Exactly solvable pieces for the mixed-spin (1, 1/2) Heisenberg model on the doubly decorated diamond lattice, J = (1, −1/4)

Spins 1 (A sites) and 1/2 (B sites) sit on the infinite diamond lattice with two extra sites in a row on every bond. Its 3D cell has ten sites (A1, A2, B1 to B8), and B3(0,−1,0) is B3 shifted by (0,−1,0) cells. Each cell's twelve bonds form two symmetry classes:
class 1, J₁ = 1: A1–B1, A1–B2, A1–B5, A1–B7, A2–B3(0,−1,0), A2–B4, A2–B6, A2–B8 (making four-arm stars)
class 2, J₂ = −1/4: B1–B3, B2–B4, B5–B6(1,0,0), B7–B8(0,0,−1) (making dimers)
H = Σ J Sᵢ·Sⱼ counts each bond once, with ħ = 1. Bound the ground-state energy per site, e.

Decimal bounds are rounded outwards (lower ones down, upper ones up). Gaps and percentages come from the printed numbers.

Let cₖ be the mean of ⟨S·S⟩ over class k. The classes have 4/5 and 2/5 bonds per site, so e = (4/5)c₁ − (1/10)c₂. An operator inequality on a small piece, averaged over its symmetry copies, constrains c₁ and c₂ in any state. Minimizing e under such constraints gives a lower bound. A piece's sites are numbered as listed, and a sum of spins shares its letter with its quantum number.

Single bonds allow −1 ≤ c₁ ≤ 1/2 for spins 1/2 and 1 and −3/4 ≤ c₂ ≤ 1/4 for spins 1/2 and 1/2, so e ≥ −33/40, with the optimum c = (−1, 1/4).

Stars.
(a) On the four-arm star {A1, B1, B2, B5, B7}, K = S₂+S₃+S₄+S₅ and T = S₁+K give S₁·K = (1/2)T(T+1) − (1/2)K(K+1) − 1, with minimum −3 at (K, T) = (2, 1) (next −2 at (1, 0), then −1 at (1, 1) and (2, 2)). Its four bonds of class 1 give 4c₁ ≥ −3, which the last optimum's −4 violates.
By c₂ ≤ 1/4 and (a), e = (1/10)(−c₂) + (1/5)(4c₁) ≥ −1/40 − 3/5 = −5/8, now at c = (−3/4, 1/4).

Trial states give upper bounds.
Put B1, B2, B3, B4, B5, B6, B7 and B8 down and A1 and A2 up in every cell. Then 8 of 8 and 0 of 4 bonds are antiparallel, so c = (−1/2, 1/4) and e ≤ −17/40 = −0.425.
On each antiparallel bond, with i up and j down, now apply exp(−2iθ SˣᵢSʸⱼ), and write s = sin θ, u = cos θ. These gates commute, and a partner of spin S shortens a site's mean spin by u^(2S). Summing 2S over a site's partners gives m = 4 (A1, A2) and 2 (B1, B2, B3, B4, B5, B6, B7, B8). With g = uᵐ⁻¹, a gated bond's ⟨S·S⟩ is multiplied by gᵢgⱼ + s(gᵢ + gⱼ), and any other's by u^(2S) for each partner that its ends don't share:
  c₁ = −(1/2)u⁴ − (1/2)su − (1/2)su³
  c₂ = (1/4)u⁴
At s = 0.35, c ≈ (−0.6928, 0.1925) and e ≤ −0.5734.
Or isolate the four-arm stars {A1, B1, B2, B5, B7} and {A2, B4, B6, B8, B3(0,−1,0)}, repeated in every cell. Rotation-averaged ground states make all other bonds vanish. On {A1, B1, B2, B5, B7}, the levels are those of (a). So e ≤ (−2 × 3)/10 = −3/5 = −0.6.

Each row keeps the pieces above it, except in the last column. Gaps run from the exact fractions above to the −3/5 of the product of pieces, relative to its magnitude.
pieces added | inequalities kept for these pieces (the strongest for each left side) | e ≥ | gap | e ≥ from these and single bonds
single bonds | 4 | −0.8250 | 38% | −0.8250
stars | 2 | −0.6250 | 4.2% | −0.6250
Of the inequalities kept in all rows together, one isn't printed above, as no bound in the table needs it.

So −0.6250 ≤ e ≤ −0.6000. The product of pieces, with c = (−3/4, 0), leaves slack 1/4 in c₂ ≤ 1/4 and 0 in (a). Multiplied by 1/10 and 1/5, that is 100% and 0% of the gap of 1/40. With e ≤ −3/5, the inequalities above force −0.750 ≤ c₁ ≤ −0.718; c₂ ≥ 0.000. Separable pairs have c₁ ≥ −1/2, so there are entangled bonds in class 1.